Stability against breakup of charges (−1, −1, −2, +2, +1) of masses (10, 10, 2, 1, 1)

Five point charges move in continuous three-dimensional space, with H = Σ pᵢ²/2mᵢ + Σᵢ<ⱼ qᵢqⱼ/rᵢⱼ and ħ = 1. Particles 1 to 5 have charges −1, −1, −2, +2, +1 and masses 10, 10, 2, 1, 1. E is the bottom of the spectrum, at zero total momentum, with identical particles symmetric in space. Labels such as 14 name groups of particles. Is there a bound state, and by how much?

All bounds are rounded outwards (lower ones down, upper ones up). Percentages come from the printed numbers and, except the first trial function's, are rounded down.

By the HVZ theorem the continuum starts at the lowest breakup into two fragments. A trial energy proves binding only against lower bounds on those. A fragment with no attraction counts as 0, and a pair with attraction −g/r and ν = 1/mᵢ + 1/mⱼ has −g²/(2ν). Triples are bounded below by a verified local energy (Barta) or by their pairs, and quadruples by a splitting into triples. Upper bounds come from Gaussians or from their own breakups. Rounded outwards:
14, 24: g = 2, ν = 1.1, energy [−1.8182, −1.8181]
15, 25: g = 1, ν = 1.1, energy [−0.4546, −0.4545]
34: g = 4, ν = 1.5, energy [−5.3334, −5.3333]
35: g = 2, ν = 1.5, energy [−1.3334, −1.3333]
124: [−3.0179, −3.0029], at least 65% below its pair 14
125: [−0.5033, −0.5017], at least 10% below its pair 15
134, 234: [−5.3420, −5.3333], not shown to be below its pair 34
135, 235: [−1.3351, −1.3333], not shown to be below its pair 35
145, 245: [−1.8213, −1.8181], not shown to be below its pair 14
345: [−5.3407, −5.3333], not shown to be below its pair 34
1234: [−5.4891, −5.3333]
1235: [−1.3357, −1.3333]
1245: [−3.2228, −3.0029]
1345, 2345: [−5.9820, −5.7878]

The breakups, up to symmetry, are:
fragments | their charges | energy
125 + 34 | −1, 0 | [−5.8367, −5.8350]
134 + 25 | −1, 0 | [−5.7966, −5.7878]
1345 + 2 | 0, −1 | [−5.9820, −5.7878]
345 + 12 | +1, −2 | [−5.3407, −5.3333]
1234 + 5 | −2, +1 | [−5.4891, −5.3333]
124 + 35 | 0, −1 | [−4.3513, −4.3362]
135 + 24 | −2, +1 | [−3.1533, −3.1514]
1245 + 3 | +1, −2 | [−3.2228, −3.0029]
145 + 23 | +2, −3 | [−1.8213, −1.8181]
1235 + 4 | −3, +2 | [−1.3357, −1.3333]
123 + 45 | −4, +3 | 0
The threshold is in [−5.9820, −5.8350].

A first trial function is exp(−Σ aᵢⱼrᵢⱼ²), with a₁₄ = a₂₄ = 0.0063, a₁₅ = a₂₅ = 0.096, a₃₄ = 2.0, a₃₅ = 0.0034 and the rest zero. Its kinetic energy is (3/2)Σaν ≈ (3/2)(2 × 0.0063 × 1.1 + 2 × 0.096 × 1.1 + 2.0 × 1.5 + 0.0034 × 1.5) ≈ 4.85. Each ⟨1/r⟩ is √(8/(πΩ)), where Ω is the pair's resistance in a network of conductances aᵢⱼ: Ω₁₂ = 19.55, Ω₁₃ = Ω₂₃ = 67.93, Ω₁₄ = Ω₂₄ = 67.64, Ω₁₅ = Ω₂₅ = 10.02, Ω₃₄ = 0.4993, Ω₃₅ = 65.99, Ω₄₅ = 65.71. The potential energy is 0.3609 + 4 × 0.1936 − 4 × 0.1940 − 2 × 0.5041 − 4 × 2.258 − 2 × 0.1964 + 2 × 0.1969 ≈ −9.68. The total, about −4.83, is 19% short of −5.9820.

Sums of such Gaussians, symmetrized and with every aᵢⱼ locally optimized as a random search adds terms, under a growing cap on their widths, give in ball arithmetic the upper bounds U. Margins are relative, and rounded down.
Gaussians | U | margin below −5.9820 | below −5.8350 (no proof) | seconds
1 | −4.93 | −17.6% | −15.6% | 0.1
4 | −5.75 | −3.88% | −1.46% | 0.6
12 | −5.82 | −2.71% | −0.258% | 1.6
35 | −5.8342 | −2.48% | −0.0138% | 3.4
100 | −5.8349 | −2.46% | −0.00172% | 8.4
300 | −5.8415 | −2.35% | 0.111% | 43

The best U is 0.0065 below the fragments' own upper bound, but two upper bounds prove nothing. Binding stays unproved until 1345 + 2 can be shown to lie above −5.8415. A separate splitting of H into triples gives E ≥ −6.890, so the binding energy is at most 1.06.

In the last trial state (⟨1/r⟩ is rounded so as to raise the energy, and ⟨r⟩ is uncertified):
pairs | qᵢqⱼ | ⟨1/r⟩ | ⟨r⟩ | ⟨r⟩ of the pair alone
12 | +1 | 0.38447 | 3.01 | –
13, 23 | +2 | 0.38810 | 4.05 | –
14, 24 | −2 | 0.41562 | 4.05 | 0.825
15, 25 | −1 | 0.69957 | 2.23 | 1.65
34 | −4 | 2.6304 | 0.574 | 0.563
35 | −2 | 0.39492 | 4.13 | 1.13
45 | +2 | 0.37661 | 4.15 | –